Replacing the long-range repulsion in a C₁₂H₁₀ hydrocarbon with two squares by a short-range lower bound

The molecule is C₁₂H₁₀, with the SMILES C=CC1=C2C(=C(C=C)C2=C)C1=C. Its 12 carbons, numbered in that order, have one π orbital each, and the 13 bonds are 1–2–…–8, 9–10, 11–12, 3–11, 4–9, 5–11 and 6–9. The Hamiltonian is H = −t Σ hᵢⱼ + U Σ nᵢ↑nᵢ↓ + Σ Vᵢⱼ(nᵢ − 1)(nⱼ − 1), where hᵢⱼ = Σσ (c†ᵢσ cⱼσ + h.c.) hops along a bond. Here t = 2.4 eV and U = 11.26 eV. The geometry is idealized as flat, with bonds of 1.4 Å, regular rings, radial bonds from the rings and 120° angles in the chains; 1–2–3–11 and 9–6–7–8 are trans. The last sum has each pair of atoms once. At r Å apart, Vᵢⱼ is Ohno's form U/√(1 + (Ur/14.4)²) rounded to 0.01 eV, which at the shortest distances gives 7.59 eV at 1.40 Å, 6.11 eV at 1.98 Å and 5.25 eV at 2.425 Å.

E₀ is the lowest energy of this finite Pariser–Parr–Pople model with 12 π electrons. How much of the repulsion can a short-range model keep, while staying below it as an operator?

Bounds are rounded outwards (lower ones down, upper ones up), and the uniform repulsion W is rounded down. Errors come from the printed numbers.

Up to one-body terms the repulsion is ½Σᵢⱼ Vᵢⱼnᵢnⱼ, with Vᵢᵢ = U. Its rows for inequivalent atoms are:
atom 1: 11.26, 7.59, 5.25, 4.30, 3.24, 2.75, 2.18, 1.94, 3.31, 3.00, 3.60, 2.93
atom 2: 7.59, 11.26, 7.59, 4.99, 3.98, 3.09, 2.40, 2.18, 3.49, 2.91, 4.99, 3.98
atom 3: 5.25, 7.59, 11.26, 7.59, 6.11, 4.26, 3.09, 2.75, 4.68, 3.49, 7.59, 4.99
atom 4: 4.30, 4.99, 7.59, 11.26, 7.59, 6.11, 3.98, 3.24, 7.59, 4.99, 6.11, 3.98
atom 9: 3.31, 3.49, 4.68, 7.59, 6.11, 7.59, 4.99, 3.60, 11.26, 7.59, 4.26, 3.09
atom 10: 3.00, 2.91, 3.49, 4.99, 3.98, 4.99, 3.98, 2.93, 7.59, 11.26, 3.09, 2.40

Put xᵢ = nᵢ − 1, so that Σxᵢ = 0; all eigenvalues below are on such neutral vectors. If V − W is positive semidefinite on them, dropping ½x·(V − W)x can only lower the energy. This is Onsager's argument, and it leaves the repulsion W and a one-body potential. The simpler model's ground state, tried in the full H, also gives an upper bound. A uniform on-site W can be as large as V's least eigenvalue, 1.517 eV, whose charge pattern is (0.06, −0.17, 0.38, −0.42, 0.42, −0.38, 0.17, −0.06, 0.37, −0.11, −0.37, 0.11). With W = 1.51 eV, the dropped term's mean in H's numerical ground state is spread over V's eigenvectors as follows.

eigenvalue v | ⟨x²⟩ along it | ½(v − 1.51)⟨x²⟩
1.517 | 0.6953 | 0.002
2.093 | 0.5727 | 0.167
2.476 | 0.5888 | 0.284
3.030 | 0.5605 | 0.426
3.790 | 0.4722 | 0.538
4.188 | 0.5161 | 0.691
5.444 | 0.3064 | 0.603
7.875 | 0.2040 | 0.649
11.720 | 0.1062 | 0.542
12.543 | 0.1036 | 0.572
18.386 | 0.0730 | 0.616

A small semidefinite program then chooses, for each of three ranges, a W that is positive semidefinite on neutral vectors and makes that mean nearly least, and V − W ⪰ 0 is checked exactly after rounding. The table has one entry of each symmetry class where some W isn't 0.

atom or pair | V | W on-site | W up to one bond | W up to two bonds
1 | 11.26 | 4.62 | 6.67 | 7.26
2 | 11.26 | 0.95 | 5.34 | 6.15
3 | 11.26 | 1.65 | 3.70 | 5.86
4 | 11.26 | 1.54 | 3.21 | 5.41
9 | 11.26 | 0.14 | 3.99 | 5.58
10 | 11.26 | 5.12 | 5.69 | 6.93
1–2 | 7.59 | 0 | 2.66 | 3.39
2–3 | 7.59 | 0 | 1.36 | 2.77
3–4 | 7.59 | 0 | 0.91 | 2.16
3–11 | 7.59 | 0 | 1.07 | 2.35
4–5 | 7.59 | 0 | 0.62 | 2.38
4–9 | 7.59 | 0 | 1.11 | 2.27
9–10 | 7.59 | 0 | 1.76 | 2.90
1–3 | 5.25 | 0 | 0 | 1.16
2–4 | 4.99 | 0 | 0 | 0.18
2–11 | 4.99 | 0 | 0 | 0.25
3–5 | 6.11 | 0 | 0 | 1.25
3–9 | 4.68 | 0 | 0 | 0.21
3–12 | 4.99 | 0 | 0 | 0.87
4–10 | 4.99 | 0 | 0 | 0.61
4–11 | 6.11 | 0 | 0 | 0.95

Each interacting model's energy is certified by Barta's inequality in Lieb's cone of spin-reflection-positive states, in about 6.0 s. The best determinant found, which breaks spin symmetry with |n↑ − n↓| up to 0.49, gives −23.662 eV, which is 1.927 eV above the last row's upper bound. Errors are measured from that bound, as shares of this correlation energy.

W | largest eigenvalue of V − W | dropped term's mean in H's state | Σ⟨nᵢ↑nᵢ↓⟩ in the simpler model | E₀ ≥ | E₀ ≤ | lower bound's error
none (Hartree) | 18.39 | 8.261 | 3.00 | −36.054 | −22.877 | 543%
uniform on-site | 16.88 | 5.090 | 2.67 | −31.775 | −24.095 | 321%
on-site | 16.33 | 3.712 | 2.42 | −30.023 | −24.602 | 230%
up to one bond | 10.44 | 1.738 | 2.29 | −27.524 | −25.350 | 100%
up to two bonds | 6.63 | 0.823 | 2.18 | −26.459 | −25.537 | 45%
all of V | 0.00 | 0.000 | 2.10 | −25.590 | −25.589 | –

Cutting V off in the fluctuations x, while keeping the one-body potential, isn't safe. Taking U alone or U and the bonds' Vᵢⱼ as W leaves least eigenvalues of −9.74 and −10.32 eV in V − W, and gives energies of about −14.996 and −41.427 eV, the first of which is above E₀.